A ground-state bootstrap for the XXZ chain in a transverse field

Each site n ∈ ℤ has a spin ½, with Pauli matrices Xₙ, Yₙ, Zₙ, and

H = Σₙ [YₙYₙ₊₁ + ZₙZₙ₊₁ + 0.5 XₙXₙ₊₁ − 1.5 Zₙ].

Without a trial state, bound ⟨Zₙ⟩ and the energy per site, e, in every translation-invariant ground state.

Bounds are rounded outwards (lower ones down, upper ones up). Widths and percentages come from the printed bounds.

A ground state is stationary and no local operator A can lower its energy, so ⟨[H, A]⟩ = 0 and ⟨A†[H, A]⟩ ≥ 0. Here

[H, Xₙ] = 2i(−1.5Yₙ − Yₙ₋₁Zₙ + Zₙ₋₁Yₙ + YₙZₙ₊₁ − ZₙYₙ₊₁),
[H, Yₙ] = 2i(1.5Xₙ + 0.5Xₙ₋₁Zₙ − Zₙ₋₁Xₙ − XₙZₙ₊₁ + 0.5ZₙXₙ₊₁),
[H, Zₙ] = 2i(−0.5Xₙ₋₁Yₙ + Yₙ₋₁Xₙ + XₙYₙ₊₁ − 0.5YₙXₙ₊₁).

A semidefinite program over locally translation-invariant density matrices on three spins gives only ⟨Zₙ⟩ ≥ −1. Each line adds one equation, or the real part of one inequality, rescaled and with its strings translated to the origin. It was picked for its gain and brevity, from up to 12 violated ones tried at that step. Its value at the previous optimum and the program's new bound follow. Any last steps that gained almost nothing are left out.
- A = X₁Y₂ + Y₁X₂ + iY₁Y₂: ⟨19Z₁ − X₁X₂ − 3Y₁Y₂ − 12Z₁Z₂ − 4Z₁Z₃ + X₁X₂Z₃ + Z₁X₂X₃ + 4Z₁Z₂Z₃⟩ ≥ 6 (was −39.00), and now ⟨Zₙ⟩ ≥ −0.349.
- A = 2X₁ + iY₁ − iY₂: ⟨20Z₁ − X₁X₂ − 5Y₁Y₂ − 13Z₁Z₂ − 2X₁X₂Z₃ + X₁Z₂X₃ + 2Y₁Z₂Y₃ − 2Z₁Y₂Y₃⟩ ≥ 6 (was −3.58), and now ⟨Zₙ⟩ ≥ −0.191.
- A = X₁ + iY₁: ⟨7Z₁ − X₁X₂ − 2Y₁Y₂ − 4Z₁Z₂⟩ ≥ 3 (was 1.66), and now ⟨Zₙ⟩ ≥ −0.172.
- A = 2X₁ + 2iY₁ − iY₂: ⟨65Z₁ − 12X₁X₂ − 10Y₁Y₂ − 40Z₁Z₂ − 4X₁X₂Z₃ + 2X₁Z₂X₃ + 4Y₁Z₂Y₃ − 4Z₁Y₂Y₃⟩ ≥ 24 (was 21.77), and now ⟨Zₙ⟩ ≥ −0.159.

Starting afresh from ⟨Zₙ⟩ ≤ 1:
- A = 2X₁ + iY₂ + 2iZ₁Y₂: ⟨13Z₁ − 38Y₁Y₂ − 24Z₁Z₂ − 16Y₁Y₃ + 4X₁X₂Z₃ − 2X₁Z₂X₃ − 4Y₁Z₂Y₃ − 4Z₁X₂X₃ + 4Z₁Y₂Y₃ − 8Z₁Z₂Z₃⟩ ≥ 16 (was −19.00), and now ⟨Zₙ⟩ ≤ 0.639.
- A = 2Y₂ − iX₁Z₂ + iZ₁X₂: ⟨15Z₁ − 8X₁X₂ + 2Y₁Y₂ − 13Z₁Z₂ − 2X₁X₃ + 4Y₁Y₃ − 4Z₁Z₃⟩ ≥ 6 (was 2.37), and now ⟨Zₙ⟩ ≤ 0.610.

Starting afresh from e ≤ 2.536:
- A = 2X₁X₂ + iX₁Y₂ + iY₁X₂: ⟨32Z₁ − 11Y₁Y₂ − 24Z₁Z₂ − 4Z₁Z₃ + 4Y₁Y₂Z₃ + 4Z₁Y₂Y₃ + 8Z₁Z₂Z₃⟩ ≥ 12 (was −69.49), and now e ≤ 0.114.
- A = 2Z₁ − iX₁Y₂ + iY₁X₂: ⟨8X₁X₂ + 13Y₁Y₂ − 2Z₁Z₂ + 2X₁X₃ + 4Y₁Y₃ − 4Z₁Z₃⟩ ≤ −6 (was 16.74), and now e ≤ −0.226.
- A = 2X₂ + iY₂ + Z₁X₂: ⟨10Z₁ − 2X₁X₂ − 11Y₁Y₂ − 6Z₁Z₂ + 2Z₁Z₃ − 4Z₁Y₂Y₃ − 4Z₁Z₂Z₃⟩ ≥ 4 (was −4.51), and now e ≤ −0.499.

The state may be averaged over complex conjugation and over the Pauli strings that commute with H, which settles many equations. With the remaining ones that fit the window (for single strings A within it), and the inequalities of all A on k adjacent spins, the bounds are as follows. Widths are those of e, relative to the estimate |e| ≈ 1.64267 from the trial state below.

spins | k | equations | ⟨Zₙ⟩ | e | width / |e| | time
3 | 2 | 2 | −0.089 to 0.549 | −1.862 to −1.064 | 49% | 0.06 s
4 | 3 | 10 | −0.019 to 0.437 | −1.740 to −1.341 | 24% | 0.2 s
5 | 3 | 44 | 0.041 to 0.387 | −1.740 to −1.417 | 20% | 0.4 s
6 | 3 | 184 | 0.052 to 0.378 | −1.6832 to −1.429 | 15% | 7 s

A matrix-product state of bond dimension 32 has ⟨Zₙ⟩ = 0.2057 and proves e ≤ −1.64267. On six spins:

conditions | ⟨Zₙ⟩
equations only | −0.989 to 0.929
equations, k = 1 | −0.106 to 0.798
equations, k = 2 | −0.011 to 0.522
equations, k = 3 | 0.052 to 0.378
e ≤ −1.64267 only | 0.077 to 0.343
equations, k = 3, e ≤ −1.64267 | 0.090 to 0.333

On six spins positivity alone gives e ≥ −1.6857, and commutators raise that to −1.6832, closing about 6% of its gap to −1.64267. Without a trial state, the best bounds are 0.052 ≤ ⟨Zₙ⟩ ≤ 0.378 and −1.6832 ≤ e ≤ −1.429. They come from the first table's row for six spins. The programs' certificates are not printed.